An electron and a repulsive charge in a spherical cavity: hypervirial bounds

In effective atomic units, H = −½∇² + 1/r acts in the 3D continuum region r < 4, with ψ = 0 at r = 4. Use moments of the density to locate E, the lowest level with ℓ = 2, and its force on the wall at r = R = 4, meaning −∂E/∂R at fixed potential. Levels are counted within that sector.

Bounds, including intermediate ones, are rounded outwards (lower ones down, upper ones up), and the e at which the search starts is rounded down. Gaps come from the printed numbers.

With r = 4x and e = 32E, u = r × (radial function) obeys −u″ + Qu = eu, where Q = 6/x² + 8/x. Let ∫u² dx = 1 and w = u′(1)². For g(0) = 0, the commutator with g∂ + ∂g gives ⟨Dg⟩ = g(1)w, where Dg = ½g‴ + 2(e − Q)g′ − Q′g. So
  g = x: w = 2e − 8⟨1/x⟩
  g = x²: w = 4e⟨x⟩ − 12⟨1/x⟩ − 24
  g = x³: w = 6e⟨x²⟩ − 21 − 40⟨x⟩
  g = x⁴: w = 8e⟨x³⟩ − 24⟨x⟩ − 56⟨x²⟩
  g = x⁵: w = 10e⟨x⁴⟩ − 18⟨x²⟩ − 72⟨x³⟩
  g = x⁶: w = 12e⟨x⁵⟩ − 88⟨x⁴⟩
  g = x⁷: w = 14e⟨x⁶⟩ + 33⟨x⁴⟩ − 104⟨x⁵⟩
  g = x⁸: w = 16e⟨x⁷⟩ + 84⟨x⁵⟩ − 120⟨x⁶⟩
If Dg > 0 inside and g(1) ≤ 0, the two sides have opposite signs, so no level has that e. Dg is linear in e, so checking two energies excludes all between. The windows below are placed knowing the levels, from local-energy bounds.

Since 1/r ≥ 0.25, and the lowest level without it is at least 1.038, E ≥ 1.288. The search therefore starts at e = 41.

g = 4x − 3x² − 147x³ + 816x⁴ − 1924x⁵ + 2282x⁶ − 1334x⁷ + 306x⁸ has g(1) = 0 and
  x·Dg = e(8x − 12x² − 882x³ + 6528x⁴ − 19240x⁵ + 27384x⁶ − 18676x⁷ + 4896x⁸) + 4 + 3159x − 13704x² − 11064x³ + 138528x⁴ − 244838x⁵ + 164440x⁶ − 36720x⁷.
At e = 41 that is 4 + 3487x − 14196x² − 47226x³ + 406176x⁴ − 1033678x⁵ + 1287184x⁶ − 802436x⁷ + 200736x⁸, which stays above 1.2 on 0 < x < 1, coming closest near x = 0.91.
At e = 43 that is 4 + 3503x − 14220x² − 48990x³ + 419232x⁴ − 1072158x⁵ + 1341952x⁶ − 839788x⁷ + 210528x⁸, which stays above 0.39 on 0 < x < 1, coming closest near x = 0.71.
This excludes 41 ≤ e ≤ 43.

g = 4x − 54x² + 319x³ − 1022x⁴ + 1860x⁵ − 1907x⁶ + 1023x⁷ − 223x⁸ has g(1) = 0 and
  x·Dg = e(8x − 216x² + 1914x³ − 8176x⁴ + 18600x⁵ − 22884x⁶ + 14322x⁷ − 3568x⁸) + 616 − 5403x + 11768x² + 23752x³ − 133920x⁴ + 201575x⁵ − 125124x⁶ + 26760x⁷.
At e = 59 that is 616 − 4931x − 976x² + 136678x³ − 616304x⁴ + 1298975x⁵ − 1475280x⁶ + 871758x⁷ − 210512x⁸, which stays above 0.66 on 0 < x < 1, coming closest near x = 0.57.
At e = 70 that is 616 − 4843x − 3352x² + 157732x³ − 706240x⁴ + 1503575x⁵ − 1727004x⁶ + 1029300x⁷ − 249760x⁸, which stays above 1 on 0 < x < 1, coming closest near x = 0.49.
This excludes 59 ≤ e ≤ 70.

Local-energy bounds show that the lowest level is the only one between e = 43 and 59, with the next Δ ≈ 52.7 higher. For each degree of g, linear programs extend chains of excluded windows inwards from those two values until the steps become small, each aimed part of the way to the known level and checked exactly. On what is left, any g with g(1) = 1 puts w between the extremes of Dg.
degree | new windows | e ≥ | e ≤ | gap/Δ | w ≥ | w ≤ | seconds
4 | 0 | 43 | 59 | 0.30 | 73 | 105 | 0.06
6 | 0 | 43 | 59 | 0.30 | 73 | 105 | 0.08
8 | 8 | 43.8 | 47.8 | 0.076 | 75.4 | 82.7 | 0.2
10 | 11 | 45.86 | 46.60 | 0.014 | 79.1 | 80.5 | 0.4
12 | 12 | 46.003 | 46.093 | 0.0017 | 79.36 | 79.54 | 0.5
14 | 14 | 46.0639 | 46.0680 | 7.8e-5 | 79.4820 | 79.4896 | 0.7
The best of these give 1.43949 ≤ E ≤ 1.43963, and the force w/(2R³) = w/128 lies between 0.620953 and 0.621013.

The eigenfunction has e ≈ 46.07, ⟨1/x⟩ ≈ 1.581, ⟨x⟩ ≈ 0.6646 and ⟨x²⟩ ≈ 0.4597 (uncertified), so the first relation reads w ≈ 92.14 − 12.65 ≈ 79.5.